Three bosons in a double well, in one dimension

Three bosons (ħ = m = 1) move in the continuum on the whole line, in the potential v(x) = −4/cosh²(x + 1) − 4/cosh²(x − 1). They have the Rydberg-dressed repulsion w(r) = 1/[1 + (r/2)⁶]. E is the lowest level, and E′ the second level.

Bounds, including those on v and orbital energies, are rounded outwards (lower ones down, upper ones up). Gaps come from the printed numbers.

Cutting the line at ±8 with Neumann conditions can only lower E, and v ≥ −0.001 outside. With one, two or three particles out there, their repulsion dropped and the rest bounded as below, the energy is at least −6.312 − 0.001 = −6.313, −3.577 − 2 × 0.001 = −3.579 or −3 × 0.001 = −0.003. So a lower bound for |x| < 8 holds on the whole line, up to −6.313.

Inside the cuts, orbitals 1 to 4 have energies of at least −3.577, −2.924, −1.535, −0.560. Dropping w gives E ≥ −3 × 3.577 = −10.731.

A preliminary trial state gives E ≤ −8.24. Bazley's inequality w ≥ P[P(w + c)⁻¹P]⁻¹P − c holds for any projection P and shift c > 0. If P keeps the orbital products with energy under the cutoff −8.24 + 3c, all others stay at or above −8.24, and a finite matrix gives the bound. Projected singly, the pairs in the orbitals (1,1,1), even or odd under exchange, would trade means for harmonic means:
pair | number | ⟨w⟩ | 1/⟨1/(w + 0.05)⟩ − 0.05
(1,1) even | 3 | 0.881 | 0.729
First order is about −10.731 + 3 × 0.881 ≈ −8.088. The cutoff −8.09 keeps five states and gives −8.319. The best trial state's main configurations in the first eight orbitals have these uncertified weights.
orbitals | energy | in that matrix's lowest state | in the best trial state
(1,1,1) | −3 × 3.577 = −10.731 | 0.8256 | 0.8857
(1,2,2) | −3.577 − 2 × 2.924 = −9.425 | 0.0845 | 0.0592
(1,1,3) | −2 × 3.577 − 1.535 = −8.689 | 0.0899 | 0.0507
(1,2,4) | −3.577 − 2.924 − 0.560 = −7.061 | left out | 0.0025
(1,3,3) | −3.577 − 2 × 1.535 = −6.647 | left out | 0.0009
all others | – | under 0.0005 | 0.0010

Rayleigh–Ritz with walls at ±8 gives upper bounds, and gaps are relative to w's effect, 2.49.
c | cutoff | Neumann states | lower | upper | gap | time
0.05 | −8.09 | 5 | −8.319 | −8.229 | 3.6% | 50 ms
0.5 | −6.74 | 13 | −8.264 | −8.238 | 1.0% | 50 ms
1 | −5.24 | 33 | −8.2532 | −8.2435 | 0.39% | 60 ms
2 | −2.24 | 133 | −8.24592 | −8.24513 | 0.032% | 80 ms
3 | 0.76 | 368 | −8.24552 | −8.24522 | 0.012% | 0.17 s
5 | 6.76 | 1266 | −8.245338 | −8.245277 | 0.0024% | 1.4 s
So −8.245338 ≤ E ≤ −8.245277. Removing particles in turn leaves two particles in [−6.31195, −6.31194], costing 1.933327 to 1.933398, then one particle in [−3.57641, −3.57640], costing 2.73553 to 2.73555.

The same method encloses the other states.
state | bound without w (inside the cuts) | main orbitals and weight | lower | upper | minus E
second level | −10.078 | (1,1,2), 81% | −7.431141 | −7.431089 | [0.814136, 0.814249]
third level | −9.425 | (1,2,2), 65% | −6.928663 | −6.928622 | [1.316614, 1.316716]

Other repulsions give:
w | E | E′ − E
0.1/[1 + (r/2)⁶] | [−10.46627, −10.46625] | [0.66901, 0.66905]
0.25/[1 + (r/2)⁶] | [−10.07676, −10.07673] | [0.69506, 0.69512]
0.5/[1 + (r/2)⁶] | [−9.44267, −9.44260] | [0.74066, 0.74079]
1.5/[1 + (r/2)⁶] | [−7.16362, −7.16292] | [0.79025, 0.79185]